Necessary and sufficient conditions for the finite-range well √r (1 − r²)² to bind

In the continuum in three dimensions, H = −∇² − g v(r) (ħ = 1, mass ½), with v(r) = √r (1 − r²)² for r < 1 and v = 0 beyond. For angular momenta ℓ = 0, 1, 3, 4, 5, 7 and 15, bound the coupling at which the first bound state appears.

Bounds and their coefficients are rounded outwards (lower bounds down, sufficient couplings up). The table of lower bounds and the errors come from the printed numbers.

With t = ln r and λ = ℓ + ½, a sector binds exactly when some w(t), which stands for √r times the radial function, has ∫(w′² + λ²w²) dt < g∫q w² dt, where q = r²v. Hölder's inequality and the sharp Sobolev inequality on the line then require g^p I(p) ≥ C(2λ)^(2p−1), with I(p) = ∫q^p dt and C = p^p Γ(p)²/((p − 1)^(p−1) Γ(2p)) (Glaser–Martin–Grosse–Thirring). p = 1 is Bargmann's condition.

I(1) = ∫₀¹ [r^(3/2) − 2r^(7/2) + r^(11/2)] dr = 2/5 − 4/9 + 2/13 = 64/585 ≈ 0.109402, so g ≥ 585λ/32
I(5/4) ≈ 0.0560507, so g ≥ 25.852λ^(6/5)
I(3/2) ≈ 0.0294602, so g ≥ 26.772λ^(4/3)
I(2) = ∫₀¹ [r⁴ − 4r⁶ + 6r⁸ − 4r¹⁰ + r¹²] dr = 1/5 − 4/7 + 2/3 − 4/11 + 1/13 = 128/15015 ≈ 0.00852481, so g ≥ 25.012λ^(3/2)
I(3) = ∫₀¹ [r^(13/2) − 6r^(17/2) + 15r^(21/2) − 20r^(25/2) + 15r^(29/2) − 6r^(33/2) + r^(37/2)] dr = 2/15 − 12/19 + 30/23 − 40/27 + 30/31 − 12/35 + 2/39 = 131072/166424895 ≈ 0.000787574, so g ≥ 20.909λ^(5/3)
I(4) = ∫₀¹ [r⁹ − 8r¹¹ + 28r¹³ − 56r¹⁵ + 70r¹⁷ − 56r¹⁹ + 28r²¹ − 8r²³ + r²⁵] dr = 1/10 − 2/3 + 2 − 7/2 + 35/9 − 14/5 + 14/11 − 1/3 + 1/26 = 1/12870 ≈ 0.0000777001, so g ≥ 18.276λ^(7/4)
I(6) = ∫₀¹ [r¹⁴ − 12r¹⁶ + 66r¹⁸ − 220r²⁰ + 495r²² − 792r²⁴ + 924r²⁶ − 792r²⁸ + 495r³⁰ − 220r³² + 66r³⁴ − 12r³⁶ + r³⁸] dr = 1/15 − 12/17 + 66/19 − 220/21 + 495/23 − 792/25 + 308/9 − 792/29 + 495/31 − 20/3 + 66/35 − 12/37 + 1/39 ≈ 8.28980×10⁻⁷, so g ≥ 15.393λ^(11/6)
p → ∞ is Hardy's bound. q peaks at r ≈ 0.620, where dq/dr = r^(3/2) (5/2 − 9r² + 13r⁴/2) vanishes, and q ≤ 0.11471 gives g ≥ 8.7176λ².

The resulting lower bounds on g are:
ℓ | p = 1 | 5/4 | 3/2 | 2 | 3 | 4 | 6 | ∞
0 | 9.14 | 11.25 | 10.62 | 8.84 | 6.58 | 5.43 | 4.31 | 2.17
1 | 27.4 | 42.0 | 45.9 | 45.9 | 41.0 | 37.1 | 32.3 | 19.6
3 | 63.9 | 116 | 142 | 163.7 | 168.6 | 163.6 | 153 | 106
4 | 82.2 | 157 | 198 | 238 | 256.4 | 254.0 | 242 | 176
5 | 100 | 199 | 259 | 322 | 358.3 | 361.0 | 350 | 263
7 | 137 | 290 | 393 | 513 | 600 | 621.2 | 618.8 | 490
15 | 283 | 693 | 1034 | 1526 | 2014 | 2212 | 2342 | 2094

Martin's s-wave condition is g² ∫v dr ∫r²v dr ≥ 1. Here ∫v dr = 2/3 − 4/7 + 2/11 = 64/231 ≈ 0.277056 and ∫r²v dr = 2/7 − 4/11 + 2/15 = 64/1155 ≈ 0.0554113, so g ≥ 8.0.

Any trial w gives a sufficient coupling, the left side's integral over the right's. Calogero's has a kink at r = R, and the Sobolev optimizers are smooth.
ℓ = 0: √min(r/R, R/r) with R = 0.53 gives 1/0.080090, or 12.5. √sech(ln(r/0.49)) gives (3π/8)/0.100283, or 11.75.
ℓ = 1: min(r/R, R/r)^(3/2) with R = 0.56 gives 3/0.051148, or 58.7. √sech(3 ln(r/0.54)) gives (9π/8)/0.0733883, or 48.16.
ℓ = 3: min(r/R, R/r)^(7/2) with R = 0.59 gives 7/0.028721, or 244. sech²(7 ln(r/0.55)/4) gives (56/5)/0.0646983, or 173.2.
ℓ = 4: min(r/R, R/r)^(9/2) with R = 0.6 gives 9/0.023345, or 386. sech²(9 ln(r/0.57)/4) gives (72/5)/0.0552442, or 260.7.
ℓ = 5: min(r/R, R/r)^(11/2) with R = 0.61 gives 11/0.019592, or 562. sech³(11 ln(r/0.57)/6) gives (704/35)/0.0548160, or 367.0.
ℓ = 7: min(r/R, R/r)^(15/2) with R = 0.61 gives 15/0.014768, or 1016. sech³(5 ln(r/0.59)/2) gives (192/7)/0.0435447, or 629.9.
ℓ = 15: min(r/R, R/r)^(31/2) with R = 0.62 gives 31/0.0073376, or 4225. sech⁸(31 ln(r/0.6)/16) gives (1015808/12155)/0.0351700, or 2376.3.

A validated node count gives the true thresholds, and relative errors are measured from the middle of its interval. The table has them for the better upper bound and for the best finite p above. Its last columns share out the latter's loss, unless that is negligible, between the two inequalities, in the true state (uncertified).
ℓ | between | upper bound's error | p | its error | Hölder's share | Sobolev's
0 | 11.434 and 11.435 | 2.8% | 5/4 | 1.6% | 88% | 12%
1 | 47.579 and 47.580 | 1.2% | 3/2 | 3.5% | 75% | 25%
3 | 171.72 and 171.73 | 0.86% | 3 | 1.8% | 73% | 27%
4 | 259.65 and 259.66 | 0.40% | 3 | 1.3% | 77% | 23%
5 | 364.87 and 364.88 | 0.58% | 4 | 1.1% | 69% | 31%
7 | 627.29 and 627.30 | 0.42% | 4 | 0.97% | 70% | 30%
15 | 2372.82 and 2372.83 | 0.15% | 6 | 1.3% | 59% | 41%